Adding strictly correlated electrons to 6 sites of a square lattice

A finite lattice model has any number of electrons, at most one per site. The sites are A (1,0), B (0,1), C (1,1), D (5,0), E (4,1), F (5,2):

    A       D
  B C     E
            F

The gate-screened pair energy 100(1/r − 1/√(r² + 4)) is rounded to w = 55, 30, 15, 6, 5, 3, 2, 2, 1 at squared distances r² = 1, 2, 4, 9, 10, 16, 17, 20, 26. For 0 ≤ x ≤ 0.9 the mean occupations are ρ = A 0.1 + x, B x, C 0.6, D x, E 0.7, F 0.4. A plan is a mixture of configurations (lists of occupied sites) with these means, and V(x) is the least mean repulsion of any plan.

The pair energies are
   B  C D  E  F
A 30 55 3  5  2
B    55 1  3  1
C       2  6  2
D         30 15
E            30

Lower bounds. For a potential u on the sites, let c be the least of repulsion minus summed u over the 64 configurations. Averaging over a plan gives V(x) ≥ c + Σ u_i ρ_i(x), a line of slope u_A + u_B + u_D. Each u below is optimal at the stated x, and a configuration that attains c is in brackets.
1. At x = 0, u = (5, 3, 6, 17, 34, 30) has c = 5 − 39 = −34 (AE) and Σuρ = 39.9 + 25x, so V ≥ 5.9 + 25x.
2. At x = 0.9, u = (93, 89, 118, 36, 59, 35) has c = 190 − 395 = −205 (ABCDE) and Σuρ = 135.4 + 218x, so V ≥ −69.6 + 218x.
3. Lines 1 and 2 cross at x ≈ 0.39, where u = (60, 33, 61, 32, 51, 32) has c = 38 − 144 = −106 (ABE) and Σuρ = 91.1 + 125x, so V ≥ −14.9 + 125x.
4. Lines 1 and 3 cross at x ≈ 0.21, where u = (36, 33, 37, 18, 37, 32) has c = 38 − 106 = −68 (ABE) and Σuρ = 64.5 + 87x, so V ≥ −3.5 + 87x.
5. Lines 2 and 3 cross at x ≈ 0.59, where u = (62, 59, 87, 34, 54, 33) has c = 72 − 209 = −137 (ABDE) and Σuρ = 109.4 + 155x, so V ≥ −27.6 + 155x.
6. Lines 1 and 4 cross at x ≈ 0.15, where u = (34, 32, 35, 17, 35, 31) has c = 33 − 97 = −64 (ABF) and Σuρ = 61.3 + 83x, so V ≥ −2.7 + 83x.
7. Lines 3 and 5 cross at x ≈ 0.42, where u = (60, 57, 85, 32, 51, 32) has c = 38 − 168 = −130 (ABE) and Σuρ = 105.5 + 149x, so V ≥ −24.5 + 149x.
8. Lines 2 and 5 cross at x ≈ 0.67, where u = (90, 87, 115, 34, 54, 33) has c = 166 − 359 = −193 (ABCDF) and Σuρ = 129 + 211x, so V ≥ −64 + 211x.
9. Lines 1 and 6 cross at x ≈ 0.15, where u = (6, 4, 7, 17, 35, 31) has c = 5 − 41 = −36 (AE) and Σuρ = 41.7 + 27x, so V ≥ 5.7 + 27x.
10. Lines 5 and 7 cross at x ≈ 0.52, where u = (61, 58, 86, 33, 53, 33) has c = 71 − 205 = −134 (ABEF) and Σuρ = 108 + 152x, so V ≥ −26 + 152x.
11. Lines 2 and 8 cross at x = 0.8, where u = (92, 88, 117, 35, 57, 34) has c = 166 − 366 = −200 (ABCDF) and Σuρ = 132.9 + 215x, so V ≥ −67.1 + 215x.
12. Lines 8 and 11 cross at x ≈ 0.78, where u = (91, 87, 116, 35, 56, 34) has c = 166 − 363 = −197 (ABCDF) and Σuρ = 131.5 + 213x, so V ≥ −65.5 + 213x.

Upper bounds. At both ends, and wherever the highest line changes, a plan attains it:
x = 0: 0.3 CE + 0.3 CF + 0.2 E + 0.1 AE + 0.1 EF costs 0.3·6 + 0.3·2 + 0.2·0 + 0.1·5 + 0.1·30 = 5.9.
Lines 1 and 9, x = 0.2/2 = 0.1: 0.3 CE + 0.2 AE + 0.2 CF + 0.1 BE + 0.1 CDF + 0.1 EF costs 0.3·6 + 0.2·5 + 0.2·2 + 0.1·3 + 0.1·19 + 0.1·30 = 8.4.
Lines 9 and 6, x = 8.4/56 = 0.15: 0.3 CE + 0.25 AE + 0.15 CDF + 0.15 CF + 0.1 BEF + 0.05 BE costs 0.3·6 + 0.25·5 + 0.15·19 + 0.15·2 + 0.1·34 + 0.05·3 = 9.75.
Lines 6 and 4, x = 0.8/4 = 0.2: 0.4 CE + 0.2 AE + 0.2 CDF + 0.1 ABF + 0.1 BEF costs 0.4·6 + 0.2·5 + 0.2·19 + 0.1·33 + 0.1·34 = 13.9.
Lines 4 and 3, x = 11.4/38 = 0.3: 0.3 ABE + 0.3 CDF + 0.3 CE + 0.1 AEF costs 0.3·38 + 0.3·19 + 0.3·6 + 0.1·37 = 22.6.
Lines 3 and 7, x = 9.6/24 = 0.4: 0.4 ABE + 0.2 CDF + 0.1 ACDF + 0.1 CDE + 0.1 CE + 0.1 CEF costs 0.4·38 + 0.2·19 + 0.1·79 + 0.1·38 + 0.1·6 + 0.1·38 = 35.1.
Lines 7 and 10, x = 1.5/3 = 0.5: 0.4 ABE + 0.2 ACDF + 0.2 CDE + 0.1 BCDF + 0.1 CEF costs 0.4·38 + 0.2·79 + 0.2·38 + 0.1·76 + 0.1·38 = 50.
Lines 10 and 5, x = 1.6/3 = 8/15: 0.3 ABE + 7/30 CDE + 1/6 ACDF + 2/15 BCDF + 0.1 ABEF + 1/15 ACE costs 0.3·38 + (7/30)·38 + (1/6)·79 + (2/15)·76 + 0.1·71 + (1/15)·66 = 826/15.
Lines 5 and 8, x = 36.4/56 = 0.65: 0.3 ABDE + 0.25 ACE + 0.2 BCDF + 0.1 ABEF + 0.1 ACDF + 0.05 BCDE costs 0.3·72 + 0.25·66 + 0.2·76 + 0.1·71 + 0.1·79 + 0.05·97 = 73.15.
Lines 8 and 12, x = 1.5/2 = 0.75: 0.3 ABDE + 0.2 ABCDF + 0.15 ACE + 0.15 BCDE + 0.1 ABEF + 0.1 ACDF costs 0.3·72 + 0.2·166 + 0.15·66 + 0.15·97 + 0.1·71 + 0.1·79 = 94.25.
Lines 12 and 11, x = 1.6/2 = 0.8: 0.4 ABDE + 0.3 ABCDF + 0.1 ACE + 0.1 ACEF + 0.1 BCDE costs 0.4·72 + 0.3·166 + 0.1·66 + 0.1·100 + 0.1·97 = 104.9.
Lines 11 and 2, x = 2.5/3 = 5/6: 0.4 ABDE + 0.3 ABCDF + 0.1 ACEF + 1/15 ABCE + 1/15 ACDE + 1/15 BCDE costs 0.4·72 + 0.3·166 + 0.1·100 + (1/15)·154 + (1/15)·101 + (1/15)·97 = 1681/15.
x = 0.9: 0.4 ABDE + 0.3 ABCDF + 0.2 ABCDE + 0.1 ACEF costs 0.4·72 + 0.3·166 + 0.2·190 + 0.1·100 = 126.6.
Mixing neighbouring plans attains it in between, so V is exact throughout. Its greatest sag below its end-to-end chord is 24.44, and relative to that the largest gap was 75% with 2 lines, 20% with 3 or 4, 3.8% with 5 to 7, 0.41% with 8 to 10 and 0.20% with 11.

At a kink two potentials are optimal, so their difference stops a combination of counts n from fluctuating:
x | slope | in every optimal plan
0.1 | 25 → 27 | n(ABCEF) = 2
0.15 | 27 → 83 | n(ABC) = 1
0.2 | 83 → 87 | 2n(ACE) + n(BDF) = 4
0.3 | 87 → 125 | 12n(AC) + 7n(DE) = 19
0.4 | 125 → 149 | n(BC) = 1
0.5 | 149 → 152 | 2n(E) + n(ABCDF) = 4
8/15 | 152 → 155 | n(ABCDE) = 3
0.65 | 155 → 211 | n(ABC) = 2
0.75 | 211 → 213 | 2n(E) + n(ACDF) = 4
0.8 | 213 → 215 | n(ABCE) = 3
5/6 | 215 → 218 | 2n(E) + n(ABCDF) = 5
For any bias b between 27 and 83, V(x) − bx is least at x = 0.15. The mean total is whole at x = 1/15 and 11/15, with no kink.